Euler–Rayleigh sums for a confined well in two dimensions

(a) A particle in two dimensions is kept in r < 1, with ∂ψ/∂n = −ψ at r = 1. It has H = p² − λv, with ħ = 1 and v = 1/r − r. Enclose the coupling λ₁ above which it has a negative level. Also bound the next such coupling λ₂ with the same symmetry.
(b) Enclose the coupling λ₁ above which it has a negative level with angular momentum ℓ = 2. The rest is as in (a).

Bounds are rounded outwards (lower ones down, upper ones up). Gaps and percentages come from the rounded numbers as printed.

(a) The lowest state f is radial. Here ∇²f = f″ + f′/r, with weight r. The wall sets f′(1) = −f(1). The regular solution of −∇²f = λvf is Σ(−λ)ᵏfₖ, with f₀ = 1, and each rⁿ in vfₖ puts rⁿ⁺²/((n + 2)²) into fₖ₊₁. With cₖ = fₖ(1) + fₖ′(1), Σ(−λ)ᵏcₖ is entire of order ½ and equals Π(1 − λ/λⱼ). Newton's identities give sₖ = Σλⱼ⁻ᵏ, and sₖ^(−1/k) < λ₁ < sₖ₋₁/sₖ.

Order 1:
  f₁ = r − r³/9
  c₁ = 2 − 4/9 = 14/9
  s₁ = c₁ = 14/9
so λ₁ ≥ 0.642.

Order 2:
  f₂ = r²/4 − 5r⁴/72 + r⁶/324
  c₂ = 3/4 − 25/72 + 7/324 = 275/648
  s₂ = c₁s₁ − 2c₂ = 196/81 − 275/324 = 509/324
so λ₁ ≥ 0.7978 and λ₁ ≤ 0.9902.

Order 3:
  f₃ = r³/36 − 23r⁵/1800 + 47r⁷/31752 − r⁹/26244
  c₃ = 1/9 − 23/300 + 47/3969 − 5/13122 = 1475801/32148900
  s₃ = c₁s₂ − c₂s₁ + 3c₃ = 3563/1458 − 1925/2916 + 1475801/10716300 = 5147369/2679075
so λ₁ ≥ 0.80438 and λ₁ ≤ 0.81766.

So 0.80438 ≤ λ₁ ≤ 0.81766, a gap of 1.6% of λ₁ itself. Numerically (uncertified) λ₁ ≈ 0.804914. On the same scale the lower bounds 0.64200, 0.79780 and 0.80438 miss it by 20%, 0.88% and 0.066%, and the upper bounds 0.99020 and 0.81766 by 23% and 1.6%.

Removing the first term from s₂, which works best, gives λ₂ ≥ (509/324 − 1/0.81766²)^(−1/2) ≥ 3.6, against about 6.54 (uncertified).

(b) Writing ψ = r²e^(2iθ)f(r) makes f a radial function in 6 dimensions, with ∇²f = f″ + 5f′/r and weight r⁵. The wall sets f′(1) = −3f(1). The regular solution of −∇²f = λvf is Σ(−λ)ᵏfₖ, with f₀ = 1, and each rⁿ in vfₖ puts rⁿ⁺²/((n + 2)(n + 6)) into fₖ₊₁. With cₖ = fₖ(1) + fₖ′(1)/3, Σ(−λ)ᵏcₖ is entire of order ½ and equals Π(1 − λ/λⱼ).

Order 1:
  f₁ = r/5 − r³/21
  c₁ = 4/15 − 2/21 = 6/35
  s₁ = c₁ = 6/35
so λ₁ ≥ 5.8.

Order 2:
  f₂ = r²/60 − 13r⁴/1680 + r⁶/1260
  c₂ = 1/36 − 13/720 + 1/420 = 61/5040
  s₂ = c₁s₁ − 2c₂ = 36/1225 − 61/2520 = 457/88200
so λ₁ ≥ 13.8 and λ₁ ≤ 33.1.

Order 3:
  f₃ = r³/1260 − 41r⁵/75600 + 43r⁷/388080 − r⁹/147420
  c₃ = 1/630 − 41/28350 + 43/116424 − 1/36855 = 18287/37837800
  s₃ = c₁s₂ − c₂s₁ + 3c₃ = 457/514500 − 61/29400 + 18287/12612600 = 29059/110360250
so λ₁ ≥ 15.6 and λ₁ ≤ 19.68.

So 15.60 ≤ λ₁ ≤ 19.68, a gap of 25% of λ₁ itself. Numerically (uncertified) λ₁ ≈ 16.274. On the same scale the lower bounds 5.80, 13.80 and 15.60 miss it by 64%, 15% and 4.1%, and the upper bounds 33.10 and 19.68 by 103% and 21%.

Removing the first term from s₃, which works best, gives λ₂ ≥ (29059/110360250 − 1/19.68³)^(−1/3) ≥ 19.6, against about 34.5 (uncertified).